The mixture A₂B₂C₂ in a one-dimensional trap, with contact forces

Two bosons A of mass 1, two bosons B of mass 3 and two bosons C of mass 1 move in ℝ, each with p²/2m + ½mx² (ħ = ω = 1). A pair at distance r has V = δ(r) for AA, V = δ(r) for AB, V = −δ(r) for AC, V = 0 for BB, V = δ(r) for BC and V = 0.5δ(r) for CC. E is the ground-state energy.

Bounds, including those on the pairs' levels, are rounded outwards (lower ones down, upper ones up); a tiny safety margin can shift even round values. The gap and percentages come from the printed numbers.

The total mass is 2 + 6 + 2 = 10. Post's identity makes H − 1/2 a sum of pair terms ½wp² + ½kr² + V, with k = mm′/10 and w = (m + m′)²/(10mm′). For gδ(r) the lowest level is η√(wk), where 2Γ(¾ − η/2)/Γ(¼ − η/2) = −γ and γ = g/(w³k)^¼.
pair | number | k | w | √(wk) | γ | η | level ≥
AA | 1 | 1/10 | 2/5 | 0.2000 | 3.536 | 1.2268 | 0.2453
AB | 4 | 3/10 | 8/15 | 0.4000 | 2.165 | 1.1054 | 0.4421
AC | 4 | 1/10 | 2/5 | 0.2000 | −3.53553 | −6.2302 | −1.2461
BB | 1 | 9/10 | 2/5 | 0.6000 | 0 | 0.5000 | 0.2999
BC | 4 | 3/10 | 8/15 | 0.4000 | 2.165 | 1.1054 | 0.4421
CC | 1 | 1/10 | 2/5 | 0.2000 | 1.7678 | 1.0498 | 0.2099
So E ≥ 0.5 + 0.2453 + 4 × 0.4421 − 4 × 1.2461 + 0.2999 + 4 × 0.4421 + 0.2099 = −0.1925.

The internal kinetic energy of A₂, B₂ and C₂ can be reshared, since any normalized mix of pᵢ − P/N, pⱼ − P′/N′ and two species' relative momentum is conjugate to r, with P and P′ their total momenta. A share s from N bosons of total mass M gives like pairs w = 4s/M, and n unlike pairs √w = Σ√(s(N − 1)²/Mn) + √((M + M′)²/10MM′n). A gives 0.075 (was 1/5) to AA, 0.111 (was 3/5) to AB and 0.814 (was 1/5) to AC; B gives 0.32 (was 1/5) to AB, 0.36 (was 3/5) to BB and 0.32 (was 1/5) to BC; C gives 0.831 (was 1/5) to AC, 0.113 (was 3/5) to BC and 0.056 (was 1/5) to CC (90 ms to optimize).
pair | w, rounded down | √(wk) | γ | η | level ≥
AA | 0.075 × 2 ≥ 0.15000 | 0.1225 | 7.378 | 1.3564 | 0.1661
AB | [√(0.111 × 1/8) + √(0.32 × 1/24) + √(2/15)]² ≥ 0.35809 | 0.32776 | 2.919 | 1.18222 | 0.3874
AC | [√(0.814 × 1/8) + √(0.831 × 1/8) + √(1/10)]² ≥ 0.91681 | 0.3028 | −1.898 | −1.7381 | −0.5263
BB | 0.36 × 2/3 ≥ 0.24000 | 0.46476 | 0 | 0.50000 | 0.2323
BC | [√(0.32 × 1/24) + √(0.113 × 1/8) + √(2/15)]² ≥ 0.35936 | 0.3283 | 2.911 | 1.1816 | 0.3879
CC | 0.056 × 2 ≥ 0.11200 | 0.10583 | 4.5926 | 1.28051 | 0.1355
Now E ≥ 0.5 + 0.1661 + 4 × 0.3874 − 4 × 0.5263 + 0.2323 + 4 × 0.3879 + 0.1355 = 2.0299.

From above take exp(−½Σar²), with a = 0.012 for AA, 0.078 for AB, 0.36 for AC, 1 for BB, 0.074 for BC and 0.081 for CC. A pair has ⟨r²⟩ = (1/2)R and ⟨δ⟩ = 1/√(πR), where R is its resistance in a network of conductances a. Modes within A have stiffness 2 × 0.012 + 2 × 0.078 + 2 × 0.36 = 0.9, within B have stiffness 2 × 0.078 + 2 × 1 + 2 × 0.074 = 2.304 and within C have stiffness 2 × 0.36 + 2 × 0.074 + 2 × 0.081 = 1.03. Energies are rounded up.
pair | R | (1/4)a(1/m + 1/m′) | (1/4)kR | ⟨V⟩ | all such pairs
AA | 2/0.9 ≈ 2.222 | 0.0060 | 0.0556 | 0.3785 | 0.4401
AB | (1/2)/0.9 + (1/2)/2.304 + 1/0.55753 ≈ 2.5662 | 0.0260 | 0.1925 | 0.3522 | 2.2828
AC | (1/2)/0.9 + (1/2)/1.03 + 1/1.5919 ≈ 1.6692 | 0.1800 | 0.0418 | −0.4366 | −0.8592
BB | 2/2.304 ≈ 0.8681 | 0.1667 | 0.1954 | 0 | 0.3621
BC | (1/2)/2.304 + (1/2)/1.03 + 1/0.5524 ≈ 2.513 | 0.0247 | 0.1885 | 0.3560 | 2.2768
CC | 2/1.03 ≈ 1.942 | 0.0405 | 0.0486 | 0.2025 | 0.2916
With the centre of mass, E ≤ 5.2942.

So 2.0299 ≤ E ≤ 5.2942. The gap 3.2643 is 63% of the trial state's Σ|⟨V⟩| = 5.16, and resharing closed 41% of Post's. Gaussians of the unrounded widths overshoot the reshared levels by totals of 0.2849 for AA, 0.7687 for AB, 1.0753 for AC, 0.0322 for BB, 0.7694 for BC and 0.1300 for CC, leaving 0.2038 for the trial state's extra kinetic energy and rounding. Whether E is above the free 3 stays open.

Changing only AB gives:
V for AB | A's share to AB | Post | reshared | upper
−δ(r) | 0.576 | −5.631 | −3.188 | 1.387
0.5δ(r) | 0.068 | −0.499 | 1.798 | 4.548
2δ(r) | 0.164 | 0.069 | 2.226 | 6.594